Boundary terms in a cluster bound for the Hubbard model on the stacked honeycomb lattice at n = 2/3

Spin-½ electrons move on an infinite three-dimensional lattice with sites A and B in each cell. Each cell's bonds, with the far end's cell offset in brackets, are of two types:
  α: A–B, B–A(1,0,0), B–A(0,1,0)
  β (between layers): A–A(0,0,1), B–B(0,0,1)
Each site has five bonds.

  H = −Σ_bonds t T_ij + Σ_sites U d_i,

with T_ij = Σ_σ (c†_iσ c_jσ + h.c.), n_i = n_i↑ + n_i↓ and d_i = n_i↑ n_i↓. Here t = 1 and U = 4. There are n = 2/3 electrons per site, or 4/3 per cell, and e is the ground-state energy per site.

Take the cluster A000 B000 A001 B001 A002, with sites numbered 1 to 5 in that order. Sites are named by position, so B100 is site B of cell (1,0,0). Which equalities between the means of equivalent operators raise its lower bound on e most, starting from equal weights?

Bounds are rounded outwards (lower ones down, upper ones up). Gaps and percentages come from the printed numbers.

Averaging a ground state over the lattice's symmetries keeps its energy and gives equivalent terms equal means. All sites are equivalent. So if a cluster operator h has the same total coefficient, for each type of term, as one cell of H − μ Σ n_i, then 2e − (4/3)μ = ⟨h⟩, which is at least the lowest level λ of h over all sectors of particle number and Sᶻ. Each bound has its own best μ, and a cluster's means refer to a mixture of the lowest states of h with the right density. The cluster has the bonds α 12 34, β 13 24 35. Equal weights give
  h = −1.5(T_12 + T_34) − (2/3)(T_13 + T_24 + T_35) + 1.6(d_1 + d_2 + d_3 + d_4 + d_5) − μ[0.4(n_1 + n_2 + n_3 + n_4 + n_5)],
and e ≥ −2.4507 at μ ≈ −0.98. The largest sector has 100 states. Some of the means that should agree are (uncertified)
  d_1 0.099, d_2 0.106, d_3 0.121, d_4 0.075, d_5 0.008;
  T_12 1.494, T_34 1.410;
  T_13 0.415, T_24 0.491, T_35 0.893;
  n_1 0.754, n_2 0.776, n_3 0.795, n_4 0.660, n_5 0.347.

Upper bounds come from trial states. Uncorrelated sites, filled at random so as to minimize just the on-site terms, have energy 0. A Hartree–Fock state with no appreciable local spins and about equal densities on all sites gives e ≤ −1.2256. Separate rods holding 7/10 of the bonds, in matrix-product states of bond dimension 50, give e ≤ −1.0180. A gap is the distance from a lower bound to −1.2256, relative to the energy 1.2256 gained over the uncorrelated sites.

If operators F and G are equivalent in the lattice, a multiple of F − G may be added to h, and the best one forces ⟨F⟩ = ⟨G⟩. We write S_i for the spin at i, X_ij = Σ_σ (c†_iσ c_jσ + h.c.) n_i,−σ, S_ij = ½ c†_i σ c_j + h.c. (σ being the Pauli matrices) and R_kij = c†_k↑ c†_k↓ (c_i↓ c_j↑ + c_j↓ c_i↑) + h.c. For the five types of operator whose means disagree most, among simple ones on up to three orbitals, imposing just the most violated relation gives
  n_3 T_12 − n_5 T_34, with mean 0.791: e ≥ −2.3843;
  n_1 T_35 − n_5 T_13, with mean 0.478: e ≥ −2.3857;
  T_35 − T_13, with mean 0.478: e ≥ −2.4051;
  n_2 T_35 − n_5 T_24, with mean 0.474: e ≥ −2.3867;
  n_3 − n_5, with mean 0.448: e ≥ −2.4041.
Each step below makes such trials and keeps the best, reoptimizing all coefficients. An arrow is a translation, and ~ another symmetry.
step | F | G | their sites | ⟨F⟩, ⟨G⟩ before | both after | lower bound | its rise as a share of the starting gap
1 | n_3 T_12 | n_5 T_34 | A001 A000 B000 → A002 A001 B001 | 1.133, 0.342 | 0.780 | −2.3843 | 5.4%
2 | T_35 | T_13 | A001 A002 → A000 A001 | 0.870, 0.559 | 0.701 | −2.3645 | 1.6%
3 | X_31 | X_53 | A001 A000 → A002 A001 | 0.230, 0.093 | 0.190 | −2.3452 | 1.6%
4 | S_2·S_34 | S_5·S_34 | B000 A001 B001 ~ A002 A001 B001 | −0.062, −0.156 | −0.092 | −2.3370 | 0.7%
5 | d_3 T_12 | d_5 T_34 | A001 A000 B000 → A002 A001 B001 | 0.077, 0.019 | 0.057 | −2.3206 | 1.3%
6 | X_14 | X_54 | A000 B001 ~ A002 B001 | 0.236, 0.170 | 0.209 | −2.3177 | 0.2%
7 | X_52 | X_25 | A002 B000 ~ B000 A002 | −0.120, −0.175 | −0.148 | −2.3151 | 0.2%
8 | R_123 | R_345 | A000 B000 A001 → A001 B001 A002 | 0.229, 0.181 | 0.205 | −2.3112 | 0.3%
9 | n_4 T_13 | n_1 T_24 | B001 A000 A001 ~ A000 B000 B001 | 0.294, 0.243 | 0.283 | −2.3093 | 0.2%
10 | T_45 | T_14 | B001 A002 ~ A000 B001 | 0.680, 0.605 | 0.636 | −2.3084 | 0.1%
11 | X_32 | X_45 | A001 B000 ~ B001 A002 | 0.211, 0.179 | 0.196 | −2.3076 | 0.1%
12 | n_2 T_14 | n_3 T_45 | B000 A000 B001 ~ A001 B001 A002 | 0.265, 0.230 | 0.249 | −2.3070 | 0.05%

At step 5 the largest mismatch, 0.124 between X_52 and X_25, would have gained 0.0088, against 0.0164 for the one kept. Steps 1, 3, 4, 5, 6, 7, 8, 9, 10, 11 and 12 bring in operators that h did not contain. Rounded to three decimals, the final certificate, at μ = −0.033, adds to h
  −0.045(n_3 T_12 − n_5 T_34) + 0.538(T_35 − T_13) + 0.226(X_31 − X_53) + 0.499(S_2·S_34 − S_5·S_34) + 0.804(d_3 T_12 − d_5 T_34) + 0.226(X_14 − X_54) + 0.126(X_52 − X_25) + 0.268(R_123 − R_345) + 0.131(n_4 T_13 − n_1 T_24) + 0.113(T_45 − T_14) + 0.095(X_32 − X_45) + 0.073(n_2 T_14 − n_3 T_45).
With 0, 1, 2, … electrons the lowest levels are about 0.00, −2.50, −4.570, −4.570, −4.570, −4.561, −4.19, −2.35, −0.24, 3.79, 8.13. The proved minimum gives e ≥ [−4.5700 − 0.033 × 4/3]/2 = −2.3070.

Optimizing the weights of H's terms imposes 11 relations and gives −2.3127. Whole families, with P_ij = c†_i↑ c†_i↓ c_j↓ c_j↑ + h.c. and Y_ij = Σ_σ (c†_iσ c_jσ + h.c.)(n_i,−σ − n_j,−σ)², add to that:
family | more relations | lower bound | share of that gap closed
+ X_ij | 15 | −2.3037 | 0.8%
+ R_kij | 17 | −2.3042 | 0.8%
+ S_k·S_ij | 17 | −2.3056 | 0.7%
+ n_k T_ij | 17 | −2.3066 | 0.6%
+ d_k T_ij | 17 | −2.3085 | 0.4%
+ d_k S_i·S_j | 17 | −2.3087 | 0.4%
+ d_i d_j | 5 | −2.3094 | 0.3%
+ n_i d_j | 15 | −2.3098 | 0.3%
+ S_i·S_j | 5 | −2.3105 | 0.2%
+ Y_ij | 5 | −2.3109 | 0.2%
+ n_k S_i·S_j | 17 | −2.3109 | 0.2%
+ n_k n_i n_j | 5 | −2.3113 | 0.1%
+ P_ij | 5 | −2.3115 | 0.1%
+ n_i n_j | 5 | −2.3120 | 0.1%
+ the families on up to two orbitals together | 57 | −2.3019 | 1.0%
The first eight families' largest mismatches at the optimized weights are X_14 0.225 against X_45 0.161; R_514 −0.027 against R_145 −0.093; S_4·S_35 −0.170 against S_1·S_24 −0.217; n_5 T_14 0.539 against n_1 T_45 0.460; d_5 T_14 0.071 against d_1 T_45 0.057; d_4 S_1·S_2 −0.001 against d_5 S_3·S_4 −0.006; d_4 d_5 0.003 against d_1 d_4 0.0003; n_5 d_4 0.037 against n_4 d_1 0.031.
The family T_ij, with two relations, gains next to nothing alone and has no row. The last row took 1 s from a warm start, and the twelve chosen relations reach 97% of its gain over their starting point.

The gap 1.0763 of the best bound splits among the terms of H by the difference of their uncertified means:
term | coefficient per site | mean in the bound | in the best trial state | part of the gap
d_i | 4 | 0.0738 | 0.1111 | 0.149
T_ij on α bonds | −1.5 | 1.3000 | 0.6949 | 0.908
T_ij on β bonds | −1 | 0.6471 | 0.6278 | 0.019

Result: −2.3019 ≤ e ≤ −1.2256, a gap of 88%. The lower bound comes from adding the families on up to two orbitals together, by a separate certificate that is not shown.